Lehmann's bounds on three ¹A₁ levels of HeH₅⁵⁺ (2 × 3 ladder, R = 2 bohr)

Two electrons move in the continuum around fixed nuclei: H(1), He and H(2) are one row of a square grid of spacing R, and H(3), H(4) and H(5) lie beside them in that order, where R = 2. In atomic units Ĥ = h₁ + h₂ + 1/r₁₂, with h = −∇²/2 − 1/r_H(1) − 2/r_He − 1/r_H(2) − 1/r_H(3) − 1/r_H(4) − 1/r_H(5). Energies omit the nuclear repulsion, 4·1/2 + 3·2/2 + 2·1/2.828 + 2·2/2.828 + 2·1/4 + 2·1/4.472 ≈ 8.069. The point group is C2v, with H(1) at (0, −2.00, −0.86), He at (0, 0, −0.86), H(3) at (0, −2.00, 1.14) and H(4) at (0, 0, 1.14) and the others placed by symmetry. In the sector ¹A₁ (totally symmetric), the levels are E₀ ≤ E₁ ≤ …, with each multiplet counted once. Enclose the lowest few together.

Energy bounds are rounded outwards (lower ones and ρ down, upper ones up), and certified gaps are rounded up. Heights above E₀ and their percentages come from the printed bounds.

The states of h below −1.06 are counted by the eigenvalues above 1 of its Birman–Schwinger kernel. Expanding that in 1710 Sturmians, with a bound on the rest, shows that eigenvalue number 31 is at most 0.974, so there are only 30: 13×a₁ + 8×b₂ + 6×b₁ + 3×a₂. Gaussian orbitals |i⟩ approximate those, and 3×a₁ + a₂ + b₂ + b₁ more allow for correlation. Bounds on their residuals prove h ≥ Σ eᵢ|i⟩⟨i| − 1.06(1 − P), where P projects on all 36. These are the main ones used below, with their radius about the centre of charge, their mean inverse distance from each kind of centre (which shows where they sit) and their e:

orbital | √⟨r²⟩ | ⟨1/r_H(1)⟩ | ⟨1/r_He⟩ | ⟨1/r_H(3)⟩ | ⟨1/r_H(4)⟩ | e
1a₁ | 1.16 | 0.50 | 1.94 | 0.37 | 0.54 | −4.243
2a₁ | 1.67 | 0.40 | 0.69 | 0.54 | 1.05 | −3.110
3a₁ | 2.28 | 0.69 | 0.55 | 0.43 | 0.55 | −2.607
4a₁ | 2.5 | 0.42 | 0.55 | 0.64 | 0.52 | −2.102
5a₁ | 2.4 | 0.40 | 0.60 | 0.37 | 0.56 | −2.059
6a₁ | 2.5 | 0.41 | 0.47 | 0.33 | 0.49 | −1.800

Without repulsion a configuration has its bare energy, the sum of its e. A state with an electron outside P is only known to lie above −4.243 − 1.06 = −5.303, a ceiling on every bound from these orbitals. Bazley's projection restores part of the repulsion: by Cauchy–Schwarz, 1/r₁₂ is at least the operator that is (Q r₁₂ Q)⁻¹ on a set Q of configurations and 0 elsewhere, so that replacement lowers every level.

Alone in Q, a configuration is lifted by 1/⟨r₁₂⟩, which is less than its true ⟨1/r₁₂⟩, while the others stay at their bare energies. The lowest few are:

sector | configuration | bare | ⟨r₁₂⟩ | bare + 1/⟨r₁₂⟩ | ⟨1/r₁₂⟩
¹A₁ | (1a₁)² | −4.243 − 4.243 = −8.486 | 1.141 | −7.61 | 1.21
¹A₁ | 1a₁ 2a₁ | −4.243 − 3.110 = −7.353 | 1.999 | −6.85 | 0.690
¹A₁ | 1a₁ 3a₁ | −4.243 − 2.607 = −6.850 | 2.281 | −6.41 | 0.554
¹A₁ | 1a₁ 4a₁ | −4.243 − 2.102 = −6.345 | 2.710 | −5.98 | 0.523
¹A₁ | 1a₁ 5a₁ | −4.243 − 2.059 = −6.302 | 2.251 | −5.86 | 0.599
¹A₁ | (2a₁)² | −3.110 − 3.110 = −6.220 | 1.944 | −5.71 | 0.693
¹A₁ | 1a₁ 6a₁ | −4.243 − 1.800 = −6.043 | 2.587 | −5.66 | 0.467

That projection supplies a ρ ≤ Eₙ. Take the lowest n Ritz functions ψ of K correlated Gaussians, with upper bounds λ and residuals r = (Ĥ − λ)ψ. If their matrix of (Ĥ − x)(Ĥ − ρ) has k negative eigenvalues, then at least k levels lie between x and ρ, so Eₙ₋ₖ > x. That is Lehmann's bound. Even with half its kinetic energy, h is certified to stay above −7.5. So with T the electrons' kinetic energy and any s > 0, Ĥ + c ≥ (T + s)/2 for c = 15 + s/2. Dividing the product by Ĥ + c gives a weighted bound, in which (ρ + c)μ takes the place of ‖r‖² when x is near λ, for a certified μ ≥ 2⟨r|(T + s)⁻¹|r⟩. For comparison, "one by one" estimates the gap from applying that to single functions from the top down, each taking as its ρ the better of the result for the level above and Bazley's bound on it.

¹A₁ has 16·17/2 (a₁⊗a₁) + 9·10/2 (b₂⊗b₂) + 7·8/2 (b₁⊗b₁) + 4·5/2 (a₂⊗a₂) = 219 configurations. With Q made from the lowest orbitals:

orbitals | size of Q | E₀ ≥ | E₁ ≥ | E₂ ≥ | E₃ ≥
1 | 1 | −7.610 | −7.353 | −6.850 | −6.345
2 | 3 | −7.595 | −6.850 | −6.804 | −6.345
3 | 4 | −7.592 | −6.850 | −6.803 | −6.345
4 | 7 | −7.582 | −6.799 | −6.392 | −6.345
6 | 10 | −7.578 | −6.797 | −6.391 | −6.345
9 | 20 | −7.564 | −6.774 | −6.387 | −6.043
13 | 38 | −7.557 | −6.766 | −6.386 | −5.930
30 | 154 | −7.545 | −6.757 | −6.372 | −5.915
33 | 187 | −7.538 | −6.750 | −6.370 | −5.911
36 | 219 | −7.515 | −6.738 | −6.363 | −5.896

Take n = 3, ρ = −5.896, s = 5 and c = 17.5. In brackets is each Ritz value's gap to its weighted lower bound, with both rounded outwards:

K | λ₀ | λ₁ | λ₂ | seconds
12 | −7.411 (0.932) | −6.632 (1.259) | −6.269 (1.409) | 0.5
24 | −7.438 (0.134) | −6.672 (0.582) | −6.307 (0.782) | 1.2
48 | −7.445 (0.039) | −6.686 (0.124) | −6.328 (0.241) | 3.6
96 | −7.4473 (0.0080) | −6.691 (0.029) | −6.333 (0.050) | 11
192 | −7.4477 (0.0013) | −6.6920 (0.0046) | −6.3342 (0.0091) | 38
384 | −7.44781 (0.00019) | −6.69221 (0.00067) | −6.3343 (0.0015) | 160

At K = 384, the certified gaps compare with the estimates from the matrix's diagonal alone:

level | ‖r‖²/(ρ − λ) | unweighted gap | μ(ρ + c)/(ρ − λ) | weighted gap | one by one
E₀ | 0.124/1.55181 ≈ 0.080 | 0.081 | 2.33×10⁻⁵·11.604/1.55181 ≈ 0.00017 | 0.00019 | 0.00033
E₁ | 0.167/0.79621 ≈ 0.21 | 0.22 | 4.53×10⁻⁵·11.604/0.79621 ≈ 0.00066 | 0.00067 | 0.0014
E₂ | 0.170/0.4383 ≈ 0.39 | 0.39 | 5.34×10⁻⁵·11.604/0.4383 ≈ 0.0014 | 0.0015 | 0.0014

level | leading configurations (uncertified) | best enclosure | height above E₀
E₀ | (1a₁)² 88%, 1a₁ 2a₁ 8% | [−7.44800, −7.44781] | —
E₁ | 1a₁ 2a₁ 85%, (1a₁)² 6% | [−6.69288, −6.69221] | [0.75493, 0.75579] (±0.057%)
E₂ | 1a₁ 3a₁ 92% | [−6.3358, −6.3343] | [1.11201, 1.11370] (±0.076%)